Twelve spin-polarized electrons on Haldane's sphere at 2l = 25 with softened Coulomb repulsion in the n = 1 level

N = 12 spin-polarized electrons share the 26 orbitals of one Landau level on a sphere, a finite shell with l = 25/2. That is the value 2l = 2 N + 1 of the anti-Pfaffian ν = 1/2 state. With n_m the number of pairs of angular momentum 2l − m (m odd), and Haldane's pseudopotentials V_m as coefficients,
H = 0.2481 n₁ + 0.2208 n₃ + 0.2003 n₅ + 0.1849 n₇ + 0.1733 n₉ + 0.1644 n₁₁ + 0.1576 n₁₃ + 0.1524 n₁₅ + 0.1485 n₁₇ + 0.1455 n₁₉ + 0.1435 n₂₁ + 0.1422 n₂₃ + 0.1417 n₂₅.
These are the rounded values for 1/√(r² + 9) (in units of e²/εℓ) in the n = 1 Landau level, with r the chord in magnetic lengths ℓ and radius √(23/2). There is no neutralizing background. Bound the ground-state energy E.

Bounds are rounded outwards (lower ones down, upper ones up), and the certificate's constant down. Gaps come from the printed numbers, and the shares of the excess are rounded to sum to 100%.

The 13 numbers n_m ≥ 0 sum to 66. Spread evenly over the pair states they give 12.4554, the mean energy of all 9,657,700 states. The occupations 11000000011111111000000011 of the L_z orbitals give E ≤ 12.2422. An unrestricted determinant (0.3 s) gives E ≤ 12.2296. The best vector in 194,668 occupation states (28 s) gives E ≤ 12.1874. Gaps to the best upper bound are given as shares of the 0.2680 gained below that mean.

Minimizing ⟨H⟩ over mean n_m, under conditions that every state obeys, bounds E from below. The rank-k density multipole has the square G_k = 12 + 2 Σ R_k(m) n_m ≥ 0, where the 6j symbol in R_k(m) = 26(−1)^m{25/2 25/2 25−m; 25/2 25/2 k} makes it a polynomial in x = (25 − m)(26 − m)/337.5 − 1: R₁ = x, R₂ = (675 x² + 2 x − 225)/448.
With G₁ alone, the minimum 11.8186 has n₇ ≈ 32.83 and n₉ ≈ 33.17, where R₁ ≈ 0.013, −0.194 and G₁ = 0. Dually, with rounded multipliers, every V_m ≥ 0.1841 + 0.0559 R₁, and Σ R_k n_m ≥ −6, so E ≥ 66·0.1841 − 6·0.0559 ≥ 11.8152.
With G₁ and G₂ alone, the minimum 12.1268 has n₅ ≈ 39.07, n₇ ≈ 11.23 and n₂₅ ≈ 15.70, where R₂ ≈ −0.411, −0.502, 1.000 and G₁ = G₂ = 0. Dually, again with rounded multipliers, every V_m ≥ 0.1905 + 0.0616 R₁ + 0.0128 R₂, so E ≥ 66·0.1905 − 6·0.0744 ≥ 12.1266.
With G₁, …, G₃ alone, the minimum 12.1790 has n₃ ≈ 16.89, n₅ ≈ 19.68, n₁₃ ≈ 4.38 and n₁₅ ≈ 25.05, where R₃ ≈ −0.442, −0.340, 0.423, 0.252 and G₁ = G₂ = G₃ = 0.
With G₁, …, G₄ alone, the minimum 12.1791 has n₁ ≈ 5.40, n₅ ≈ 33.60, n₁₃ ≈ 3.59, n₁₅ ≈ 19.95 and n₁₉ ≈ 3.47, where R₄ ≈ −0.277, 0.152, −0.341, −0.431, 0.062 and G₁ = G₂ = G₃ = G₄ = 0.
Each row gives the bound, and the multipole that its minimum violates most, both from unrounded n_m.
conditions | E ≥ | gap | worst multipole | time
G_k, k ≤ 1 | 11.8186 | 138% | G₂ = −51 | <1 ms
G_k, k ≤ 2 | 12.1268 | 23% | G₃ = −47 | <1 ms
G_k, k ≤ 3 | 12.1790 | 3.1% | G₄ = −17 | <1 ms
G_k, k ≤ 4 | 12.1791 | 3.1% | G₇ = −19 | <1 ms
G_k, k ≤ 5 | 12.1791 | 3.1% | G₇ = −19 | <1 ms
G_k, k ≤ 6 | 12.1791 | 3.1% | G₇ = −19 | 1 ms
G_k, k ≤ 8 | 12.1793 | 3.0% | G₁₃ = −10 | 2 ms
G_k, k ≤ 10 | 12.1793 | 3.0% | G₁₃ = −10 | 2 ms
G_k, k ≤ 12 | 12.1793 | 3.0% | G₁₃ = −10 | 2 ms
G_k, k ≤ 16 | 12.1794 | 3.0% | all ≥ 0 | 4 ms
Onsager's choice, subtracting the potential's own multipole expansion, gives 12.1753 (gap 4.5%).

A rounded certificate for the full linear program subtracts
0.03187 G₁ + 0.00785 G₂ + 0.00117 G₃ + 0.00002 G₄ + 0.00001 G₁₀ + 0.00003 G₁₃ + 0.00002 G₁₅ + 0.00004 G₁₆
from H, leaving the constant −0.492120 and pair energies ≥ 0.191987. So E ≥ 66·0.191987 − 0.492120 ≥ 12.1790. The best trial state's excess of 0.0084 over that sits, by unrounded values, in G₂ (43%), G₃ (39%) and n₉ (3%), with the other 15% in smaller terms. The unrounded certificate, which isn't printed, proves the stronger 12.1794.

For cubic O, O†O + OO† has no three-body part, so it constrains the n_m too. Its positivity for O = a†a†a† (T1: 33 blocks up to 4×4, 60 ms) gives 12.1803 (gap 2.6%). Adding O = a†a†a (T2: 37 blocks up to 13×13, 90 ms) gives 12.1840 (gap 1.3%). In all, 12.1840 ≤ E ≤ 12.1874, with the lower bound from the run with T2, whose own certificate isn't printed.

The mean n_m for m ≤ 19 at each optimum, and the structure factor from all the unrounded n_m (uncertified):
m | x | spread evenly | linear program | + T1, T2 | best trial
1 | 0.78 | 9.95 | 2.70 | 4.14 | 4.60
3 | 0.50 | 9.14 | 12.58 | 11.83 | 10.96
5 | 0.24 | 8.33 | 13.61 | 9.87 | 10.51
7 | 0.01 | 7.51 | 10.59 | 8.43 | 8.22
9 | −0.19 | 6.70 | 0 | 6.98 | 6.59
11 | −0.38 | 5.89 | 0 | 5.80 | 5.76
13 | −0.54 | 5.08 | 9.17 | 4.86 | 5.14
15 | −0.67 | 4.26 | 11.51 | 4.13 | 4.44
17 | −0.79 | 3.45 | 0 | 3.46 | 3.65
19 | −0.88 | 2.64 | 5.25 | 2.89 | 2.82
G_k/12 for k = 1, …, 12, linear program: 0, 0, 0, 0, 2.49, 1.21, 0.15, 1.28, 1.27, 0, 0.65, 0.68.
+ T1, T2: 0.00, 0.02, 0.14, 0.88, 1.05, 1.12, 1.02, 0.85, 0.69, 0.56, 0.49, 0.46.
Best trial: 0.00, 0.04, 0.23, 0.81, 1.12, 1.05, 0.89, 0.79, 0.71, 0.63, 0.55, 0.49.

Adding ⟨H⟩ ≤ 12.1874 and extremizing each quantity proves that every ground state has 2.78 ≤ ⟨n₁⟩ ≤ 6.66, 5.49 ≤ ⟨n₃⟩ ≤ 16.01, 6.06 ≤ ⟨G₅⟩ ≤ 19.45 and G₁ ≤ 0.108. As L(L + 1) = 168.75 G₁, its angular momentum is L ≤ 3, out of a possible 84.